Temple's bound by hand for the lowest Pᵉ level of charges −2, −1, +9 with masses 2, 3, ∞

Particles 1, 2 and 3 have charges −2, −1, +9 and masses 2, 3, ∞, and move in continuous space. With ħ = 1,
H = p₁²/4 + p₂²/6 − 18/r₁ − 9/r₂ + 2/r₁₂,
where r₁ and r₂ are measured from particle 3.
The Pᵉ sector has L = 1 and even parity. It has no s orbitals, so its continuum starts at E∞ = −81, the 2p energy of the pair (1, 3). Enclose its lowest level E₁ with a single exponential, relative to the binding energy B = E∞ − E₁.

Bounds are rounded outwards (lower ones down, upper ones up). Gaps and the final percentages come from the printed numbers.

The next level. Removing the positive term 2/r₁₂ lowers the first levels to −891/8 (2p2p), −94.5 (2p3p) and −88.59… (2p4p). On 2p2p and 2p3p, r₁₂ has the matrix D ≈ [0.2360, −0.05550; −0.05550, 0.4876], and by Cauchy–Schwarz 1/r₁₂ is at least the operator that is D⁻¹ on them and 0 elsewhere (Bazley's projection). Adding 2D⁻¹ to their energies gives [−102.67, 0.99; 0.99, −90.29], with eigenvalues −102.75 and −90.21. 2p4p and the higher states stay put, so, rounding down, E₂ ≥ −90.3. With no level in between, (H − E₁)(H + 90.3) ≥ 0, which is Temple's E₁ ≥ ⟨H⟩ − σ²/(−90.3 − ⟨H⟩) for a state with ⟨H⟩ < −90.3 and variance σ².

An uncorrelated function. Take φ = A exp(−18r₁ − 12.5r₂), with wⱼ = xⱼ + iyⱼ, A = w₁z₂ − z₁w₂ and θᵢ the angle at particle i:
Hφ/φ = −2569/24 − 2/(3r₂) + 2/r₁₂.
Here ⟨1/r₂⟩ = 6.25 and ⟨1/r₁₂⟩ ≈ 4.7965, so ⟨H⟩ ≈ −107.0417 − 4.1667 + 9.5930 = −101.6154, which rounds up to −101.615. Also ⟨1/r₁₂²⟩ ≈ 28.621, ⟨1/r₂²⟩ = 625/12 and ⟨1/(r₂r₁₂)⟩ ≈ 34.596. The covariances of 1/r₂ and 1/r₁₂ are
[13.0, 4.62; 4.62, 5.61].
Weighted by the coefficients in Hφ/φ, the diagonal gives 5.8 + 22.4 and the cross terms −12.3, so σ² ≈ 15.9. Subtracting 15.9/11.315 gives −103.03 ≤ E₁ ≤ −101.615.

A correlated function. Take φ = A exp(−18r₁ − 13r₂ + 0.6r₁₂):
Hφ/φ = −6559/60 − 1/(3r₂) + 1/r₁₂ + 5.4 cos θ₁ + 2.6 cos θ₂.
Here ⟨1/r₂⟩ ≈ 6.2696, ⟨1/r₁₂⟩ ≈ 4.6913, ⟨cos θ₁⟩ ≈ 0.55459 and ⟨cos θ₂⟩ ≈ 0.76789, so ⟨H⟩ ≈ −109.3167 − 2.0899 + 4.6913 + 2.9948 + 1.9965 = −101.724. The covariances of 1/r₂, 1/r₁₂, cos θ₁ and cos θ₂ are
[13.30, 4.502, 0.5002, −0.4866; 4.502, 5.301, −0.1696, −0.2348; 0.5002, −0.1696, 0.1332, −0.02609; −0.4866, −0.2348, −0.02609, 0.06650].
Weighted by the coefficients in Hφ/φ, the diagonal gives 1.48 + 5.30 + 3.88 + 0.45 and the cross terms −7.74, so σ² ≈ 3.37. Subtracting 3.37/11.424 gives −102.019 ≤ E₁ ≤ −101.724.

For scale, a separate calculation with 91 Hylleraas terms gives −101.792720 ≤ E₁ ≤ −101.792699, whose upper end gives B ≈ 20.8. These are several choices of exp(−αr₁ − βr₂ + γr₁₂), some tuned on a coarse grid:
choice | α, β, γ | E₁ ≤ | σ² | E₁ ≥ | gap/B
hydrogenic | 18, 13.5, 0 | −101.308 | 24.5 | −103.54 | 0.11
tuned for ⟨H⟩ at γ = 0 | 17.5, 12, 0 | −101.686 | 16.1 | −103.11 | 0.068
tuned for Temple at γ = 0 | 18, 12.5, 0 | −101.615 | 15.9 | −103.03 | 0.068
tuned for ⟨H⟩ | 18, 12.5, 0.6 | −101.763 | 3.59 | −102.077 | 0.015
tuned for Temple | 18, 13, 0.6 | −101.724 | 3.37 | −102.019 | 0.014
exact cusps | 18, 13.5, 1.2 | −101.604 | 13.8 | −102.83 | 0.059

One more term, ψ = (1 + t f) A exp(−18r₁ − 13r₂ + 0.6r₁₂), with t chosen for the lower bound:
f | t | E₁ ≤ | σ² | E₁ ≥ | gap/B
r₁₂² | −0.16 | −101.712 | 3.36 | −102.007 | 0.014
r₁r₂ cos θ₃ | 0.64 | −101.728 | 2.87 | −101.980 | 0.012
(r₁ − r₂)² | 0.27 | −101.7346 | 3.04 | −102.001 | 0.013
r₂² | 1.3 | −101.773 | 2.59 | −101.999 | 0.011
The table leaves out f = r₁₂, r₁r₂, r₁, r₂ and (r₁₂ − r₂), each of which removes under 3% of the lower bound's error. For f = r₁r₂ cos θ₃, in Lehmann's form, E₁ ≥ −90.3 + ‖(H + 90.3)ψ‖²/⟨ψ|H + 90.3|ψ⟩ ≈ −90.3 − (133.877 − 1.41546t + 0.922378t²)/(11.4240 − 0.00235686t − 0.0133166t²), which at t = 0.64 is at least −101.980.

Measured from −101.792699, that function's upper bound is 0.31% of B higher and its lower bound 0.90% lower, against 46% without repulsion. Bazley's small matrix itself gives E₁ ≥ −102.8, which is 4.8% lower.